# A lower bound from local energies: the π electrons of carbonyl fluoride

Carbonyl fluoride (CF₂O, SMILES O=C(F)F, with its heavy atoms numbered from the left). Bond lengths in Å: O–C 1.16. We keep 6 electrons in 4 atom-centred combinations of RHF/6-31G orbitals, and freeze the other 26. They are 1 = p(O), 2 = p(C), 3 = p(F3), 4 = p(F4). Only the Coulomb integrals (pp|qq) are kept, and the mean field of the others is included in h. Off-diagonal elements of h that are smaller than 20 millihartree are dropped.

H = Σ h_pq E_pq + ½ Σ (pq|rs) (E_pq E_rs − δ_qr E_ps), where E_pq = a†_p↑ a_q↑ + a†_p↓ a_q↓. It is defined by these rounded integrals, in units of 10 millihartree, with h_pq = h_qp and (pq|rs) = (qp|rs) = (rs|pq). Any others are zero.
h11 = −214, h22 = −236, h33 = −266, h44 = −266, h12 = −19, h13 = 2, h14 = 2, h23 = −13, h24 = −13
(11|11) = 83, (11|22) = 38, (11|33) = 23, (11|44) = 23, (22|22) = 68, (22|33) = 36, (22|44) = 36, (33|33) = 93, (33|44) = 24, (44|44) = 93

Proved bounds are rounded outwards, and the gaps between them come from the printed numbers. Means, estimates and other approximate numbers below are rounded one at a time, so a list of them can miss its exact total in the last digit, and one that shows as zero may just be small. The bounds and gains that are used to compare choices come from unrounded coefficients, so a proof with rounded ones can differ from them. Choices that are combined are tuned again together, so their gains do not simply add.

The aim is to bound the lowest energy E with three up and three down electrons from below, using only a guess at the sizes of the ground state's amplitudes.

## A trial state

For an upper bound use a Gutzwiller state ψ. Start from the determinant with these molecular orbitals, given as unnormalized combinations of orbitals 1 to 4:
two electrons in each of (−1, 1, 10, 0), (−1, 1, 0, 10) and (2, 1, 0, 0)
Expand it in occupations of the original orbitals, and multiply each term by g_p for every doubly occupied p, with g = (0.5, 0.9, 0.6, 0.6).
Let z1 be the number of electrons in orbital 1 minus one, m1 its up electrons minus its down electrons, and so on. Summing exactly over the determinants of ψ gives, after rounding,
⟨z⟩ ≈ (0.29, −0.16, 0.94, 0.94)
⟨z²⟩ ≈ (0.40, 0.39, 0.94, 0.94)
The off-diagonal elements of h contribute −48.158 to its energy and the rest of H −945.039, both rounded up, so E ≤ −993.19.

## One square for each pair of determinants

Choose any positive number u_I for each determinant I. If H connects I and J by the element t, take the vector v = u_J |I⟩ ± u_I |J⟩, with the sign of t. The nonnegative operator |t| v v†/(u_I u_J) has that same element, and has |t| u_J/u_I and |t| u_I/u_J on its diagonal. Subtracting one of these for every such pair leaves a diagonal operator, with the values
e_I = H_II − Σ_J |H_IJ| u_J/u_I, summed over J ≠ I.
So E is at least the lowest of these local energies, which is Barta's inequality. The off-diagonal elements of H are the h_pq, for an electron that moves between p and q. Measure the local energies from −958, the lowest H_II, and write a determinant by what each orbital holds.

Taking every u = 1 gives Gershgorin's bound.

The lowest local energies are those of these determinants, and of any with the same sum:
|↑↓22⟩: 0 − 2·19 − 2·13 − 2·2 = −68
|2022⟩: 15 − 4·13 − 2·19 = −75
|2↑2↓⟩: 42 − 3·13 − 19 − 2 = −18
So E ≥ −958 − 75 = −1033. The mean local energy, weighted by u², is about 8.06.
That mean is the energy of u itself when the signs are ignored, so no choice of u can give a bound above it.

## Improving the guess

Raising u for a determinant raises its own local energy and lowers its neighbours'. So u should grow where the local energy is lowest. Take u to be a product of factors g^f, like a Jastrow factor, where each f is a simple function of the occupations. These are the families to try:
- each orbital's charge: z1, z2, z3, z4
- Gutzwiller factors: z1², z2², z3², z4²
- spins across the strong hops: m1 m2, m2 m3, m2 m4
- charges across the strong hops: z1 z2, z2 z3, z2 z4
- both ends of a strong hop charged: z1² z2², z2² z3², z2² z4²
- other pairs of charges: z1 z3, z1 z4, z3 z4
- other coupled spins: m1 m3, m1 m4
A family is promising if it accounts for much of the variation in the local energy. So each round shows the share of its variance, weighted by u², that a least-squares fit gains from the family. But the bound depends only on the lowest local energies, so a family helps only if it tells those determinants from their neighbours. The last column is the lowest local energy with that family added, when all the g are tuned to make it highest (computed, not proved). We take the best by that column, for up to four rounds. After each choice we tune the g with a preference for values near 1, round them, and then adjust them in steps of 0.01 to raise the bound. That preference, as well as the rounding, can leave the bound below the value in the table.

## Round 1

| family | share of the variance | lowest local energy |
| --- | --- | --- |
| each orbital's charge | 82% | −45.2 |
| Gutzwiller factors | 47% | −45.2 |
| spins across the strong hops | 38% | −58.9 |
| charges across the strong hops | 62% | −54.9 |
| both ends of a strong hop charged | 35% | −61.6 |
| other pairs of charges | 87% | −46.5 |
| other coupled spins | 0% | −75.0 |

Take each orbital's charge. Tuning, rounding and adjusting the g gives
u = 0.51^(z1) · 0.48^(z2) · 2.03^(z3) · 2.03^(z4)

The lowest local energies are those of these determinants, and of any with the same sum, where the ratios are shown rounded:
|↑↓22⟩: 0 − 19·1.0625 − 19·0.9412 − 26·0.2365 − 4·0.2512 ≈ −45.22
|2↑2↓⟩: 42 − 13·4.2292 − 19·0.9412 − 2·3.9804 − 26·0.2365 ≈ −44.97
|↑22↓⟩: 44 − 13·4.2292 − 19·1.0625 − 2·3.9804 − 4·0.2512 ≈ −40.13
So E ≥ −958 − 45.23 = −1003.23. The mean local energy, weighted by u², is about −29.42.

## Round 2

| family | share of the variance | lowest local energy |
| --- | --- | --- |
| Gutzwiller factors | 58% | −35.3 |
| spins across the strong hops | 53% | −36.1 |
| charges across the strong hops | 53% | −36.1 |
| both ends of a strong hop charged | 56% | −39.0 |
| other pairs of charges | 2% | −44.7 |
| other coupled spins | 2% | −44.7 |

Take Gutzwiller factors. Tuning, rounding and adjusting the g gives
u = 0.69^(z1) · 0.44^(z2) · 1.81^(z3) · 1.81^(z4) · 0.7^(z1²) · 0.95^(z2²) · 0.94^(z3²) · 0.94^(z4²)

The lowest local energies are those of these determinants, and of any with the same sum, where the ratios are shown rounded:
|↑↓22⟩: 0 − 19·1.0428 − 19·0.4241 − 26·0.2457 − 4·0.2839 ≈ −35.39
|2022⟩: 15 − 38·0.9589 − 52·0.2722 ≈ −35.59
|↑22↓⟩: 44 − 13·4.0703 − 19·1.1555 − 2·1.7261 − 2·0.2839 − 2·0.2508 ≈ −35.39
So E ≥ −958 − 35.6 = −993.6. The mean local energy, weighted by u², is about −35.26.

## Round 3

| family | share of the variance | lowest local energy |
| --- | --- | --- |
| spins across the strong hops | 1% | −35.3 |
| charges across the strong hops | 1% | −35.3 |
| both ends of a strong hop charged | 1% | −35.3 |
| other pairs of charges | 1% | −35.3 |
| other coupled spins | 1% | −35.3 |

None of these beats the previous table's best by more than 2 millihartree, so stop.

## Where the slack is

The bound is about 0.41 below the upper bound. In ψ the squares account for 0.13 of that, and local energies above the lowest for 0.27. Rounding accounts for the remaining 0.01. A perfect u would make all the local energies equal, and give about −993.30 (computed, not proved), which is the lowest energy if every off-diagonal element of H is made negative. That is E itself, to these digits, so the fermions' signs cost nothing here.

Before we rounded its orbitals and factors, ψ had an energy of about −993.30 (computed, not proved).

## Result

So −993.60 ≤ E ≤ −993.19 is proved for this Hamiltonian. The window is 0.41 wide (about 4.1 millihartree). Diagonalizing in floating point gives E ≈ −993.30, which isn't part of the proof.

# The same method for one C–H σ bond and one C–Se σ bond of methaneselenol with its C–H5 bond stretched to 1.40 Å

Methaneselenol (CH₄Se, SMILES C[SeH]), with its C–H5 bond stretched from 1.09 to 1.40 Å. Bond lengths in Å: C–Se 1.96. We keep 4 electrons in 4 atom-centred combinations of RHF/def2-SVP orbitals, and freeze the other 40. They are 1 = sp(C→Se), 2 = sp(Se→C), 3 = sp(C→H5), 4 = s(H5). Only the Coulomb integrals (pp|qq) and the larger exchange integrals (pq|pq) are kept, and the mean field of the others is included in h. Off-diagonal elements of h that are smaller than 30 millihartree are dropped.

H = Σ h_pq E_pq + ½ Σ (pq|rs) (E_pq E_rs − δ_qr E_ps), where E_pq = a†_p↑ a_q↑ + a†_p↓ a_q↓. It is defined by these rounded integrals, in units of 10 millihartree, with h_pq = h_qp and (pq|rs) = (qp|rs) = (rs|pq). Any others are zero.
h11 = −183, h22 = −131, h33 = −177, h44 = −139, h12 = −27, h13 = −6, h23 = −3, h24 = −3, h34 = −24
(11|11) = 73, (11|22) = 38, (11|33) = 59, (11|44) = 32, (22|22) = 51, (22|33) = 29, (22|44) = 21, (33|33) = 73, (33|44) = 42, (44|44) = 73
(13|13) = 5

The aim is to bound the lowest energy E with two up and two down electrons from below, using only a guess at the sizes of the ground state's amplitudes.

## A trial state

For an upper bound use a Gutzwiller state ψ. Start from the determinant with these molecular orbitals, given as unnormalized combinations of orbitals 1 to 4:
two electrons in each of (17, 20, 1, −1) and (0, 0, 4, 5)
Expand it in occupations of the original orbitals, and multiply each term by g_p for every doubly occupied p, with g = (1, 0.65, 1, 0.55).
Summing exactly over the determinants of ψ gives, after rounding,
⟨z⟩ ≈ (0.04, −0.04, 0.06, −0.05)
⟨z²⟩ ≈ (0.40, 0.40, 0.36, 0.36)
The off-diagonal elements of h contribute −98.95 to its energy and the rest of H −391.19, both rounded up, so E ≤ −490.14.

## One square for each pair of determinants

The off-diagonal elements of H are the h_pq, for an electron that moves between p and q, and the exchange integrals (pq|pq), for two opposite spins that change places or a pair that moves. Measure the local energies from −414, the lowest H_II, and write a determinant by what each orbital holds.

Taking every u = 1 gives Gershgorin's bound.

The lowest local energies are those of these determinants, and of any with the same sum:
|↑↓↑↓⟩: 0 − 2·27 − 2·24 − 2·3 = −108
|↑↓↓↑⟩: 5 − 2·27 − 2·24 − 2·6 − 2·3 − 5 = −120
|20↑↓⟩: 24 − 2·27 − 2·24 − 2·3 − 6 = −90
So E ≥ −414 − 120 = −534. The mean local energy, weighted by u², is about −52.22.

## Improving the guess

Take u to be a product of factors g^f, like a Jastrow factor, where each f is a simple function of the occupations. These are the families to try:
- each orbital's charge: z1, z2, z3, z4
- Gutzwiller factors: z1², z2², z3², z4²
- spins across the strong hops: m1 m2, m3 m4
- charges across the strong hops: z1 z2, z3 z4
- both ends of a strong hop charged: z1² z2², z3² z4²
- other pairs of charges: z1 z3, z1 z4, z2 z3, z2 z4
- other coupled spins: m1 m3, m2 m3, m2 m4
The last column is the lowest local energy with that family added, when all the g are tuned to make it highest (computed, not proved).

## Round 1

| family | share of the variance | lowest local energy |
| --- | --- | --- |
| each orbital's charge | 4% | −120.0 |
| Gutzwiller factors | 22% | −104.6 |
| spins across the strong hops | 46% | −101.3 |
| charges across the strong hops | 32% | −108.3 |
| both ends of a strong hop charged | 1% | −107.2 |
| other pairs of charges | 72% | −110.9 |
| other coupled spins | 15% | −108.6 |

Take spins across the strong hops. Tuning, rounding and adjusting the g gives
u = 0.89^(m1 m2) · 0.86^(m3 m4)

The lowest local energies are those of these determinants, and of any with the same sum, where the ratios are shown rounded:
|↑↓↓↑⟩: 5 − 54·0.8900 − 48·0.8600 − 18·0.7654 − 5·0.5858 ≈ −101.05
|0220⟩: 38 − 54·1.1236 − 48·1.1628 − 23·1.0000 ≈ −101.49
|2002⟩: 44 − 54·1.1236 − 48·1.1628 − 23·1.0000 ≈ −95.49
So E ≥ −414 − 101.49 = −515.49. The mean local energy, weighted by u², is about −58.30.

## Round 2

| family | share of the variance | lowest local energy |
| --- | --- | --- |
| each orbital's charge | 4% | −99.7 |
| Gutzwiller factors | 5% | −95.9 |
| charges across the strong hops | 33% | −90.8 |
| both ends of a strong hop charged | 0% | −92.1 |
| other pairs of charges | 54% | −84.9 |
| other coupled spins | 4% | −95.9 |

Take other pairs of charges. Tuning, rounding and adjusting the g gives
u = 0.82^(m1 m2) · 0.77^(m3 m4) · 1.6^(z1 z3) · 1.99^(z1 z4) · 1.45^(z2 z3) · 1.58^(z2 z4)

The lowest local energies are those of these determinants, and of any with the same sum, where the ratios are shown rounded:
|↑↓↓↑⟩: 5 − 54·0.8200 − 48·0.7700 − 12·0.3946 − 6·0.3996 − 5·0.3987 ≈ −85.37
|20↑↓⟩: 24 − 54·1.2195 − 24·0.8789 − 24·0.6746 − 6·0.5310 − 3·0.4813 − 3·0.3869 ≈ −84.93
|0220⟩: 38 − 54·1.0684 − 48·1.1378 − 12·0.5545 − 6·0.5476 − 5·0.1201 ≈ −84.85
So E ≥ −414 − 85.37 = −499.37. The mean local energy, weighted by u², is about −74.52.

## Round 3

| family | share of the variance | lowest local energy |
| --- | --- | --- |
| each orbital's charge | 8% | −82.5 |
| Gutzwiller factors | 9% | −83.1 |
| charges across the strong hops | 9% | −83.1 |
| both ends of a strong hop charged | 10% | −82.1 |
| other coupled spins | 9% | −83.0 |

Take both ends of a strong hop charged. Tuning, rounding and adjusting the g gives
u = 0.59^(m1 m2) · 0.58^(m3 m4) · 1.41^(z1 z3) · 1.66^(z1 z4) · 1.8^(z2 z3) · 1.89^(z2 z4) · 1.39^(z1² z2²) · 1.32^(z3² z4²)

The lowest local energies are those of these determinants, and of any with the same sum, where the ratios are shown rounded:
|↑↓↑↓⟩: 0 − 54·0.8201 − 48·0.7656 − 6·0.1901 ≈ −82.17
|↑↓20⟩: 28 − 48·1.3062 − 27·0.9195 − 27·0.7314 − 6·0.2693 − 3·0.2483 − 3·0.2365 ≈ −82.34
|0220⟩: 38 − 54·1.08751 − 48·1.16493 − 12·0.25719 − 6·0.34474 − 5·0.11201 ≈ −82.36
So E ≥ −414 − 82.36 = −496.36. The mean local energy, weighted by u², is about −78.51.

## Round 4

| family | share of the variance | lowest local energy |
| --- | --- | --- |
| each orbital's charge | 46% | −79.9 |
| Gutzwiller factors | 0% | −82.1 |
| charges across the strong hops | 0% | −82.1 |
| other coupled spins | 0% | −81.9 |

Take each orbital's charge. Tuning, rounding and adjusting the g gives
u = 0.6^(m1 m2) · 0.57^(m3 m4) · 1.52^(z1 z3) · 1.94^(z1 z4) · 1.89^(z2 z3) · 2.11^(z2 z4) · 1.35^(z1² z2²) · 1.3^(z3² z4²) · 1.07^(z1) · 1.05^(z2) · 0.98^(z3) · 0.92^(z4)

The lowest local energies are those of these determinants, and of any with the same sum, where the ratios are shown rounded:
|↑↓↑↓⟩: 0 − 27·0.82543 − 27·0.79486 − 24·0.78933 − 24·0.69563 − 3·0.19388 − 3·0.16889 ≈ −80.48
|↑2↓0⟩: 36 − 27·1.1083 − 24·1.0481 − 6·3.8774 − 3·5.4057 − 3·4.2669 − 5·1.0000 − 6·0.3438 − 3·0.6323 ≈ −80.32
|2020⟩: 66 − 54·1.3850 − 48·1.4484 − 6·0.3598 ≈ −80.47
So E ≥ −414 − 80.48 = −494.48. The mean local energy, weighted by u², is about −78.89.

## Where the slack is

The bound is about 4.34 below the upper bound. In ψ the squares account for 2.98 of that, and local energies above the lowest for 1.35. Rounding accounts for the remaining 0.01. A perfect u would make all the local energies equal, and give about −492.95 (computed, not proved), which is the lowest energy if every off-diagonal element of H is made negative. The rest of the way to E is the price of ignoring the signs, which can't all be favourable around every loop of moves.

## Result

So −494.48 ≤ E ≤ −490.14 is proved for this Hamiltonian. The window is 4.34 wide (about 43 millihartree). Diagonalizing in floating point gives E ≈ −490.57, which isn't part of the proof.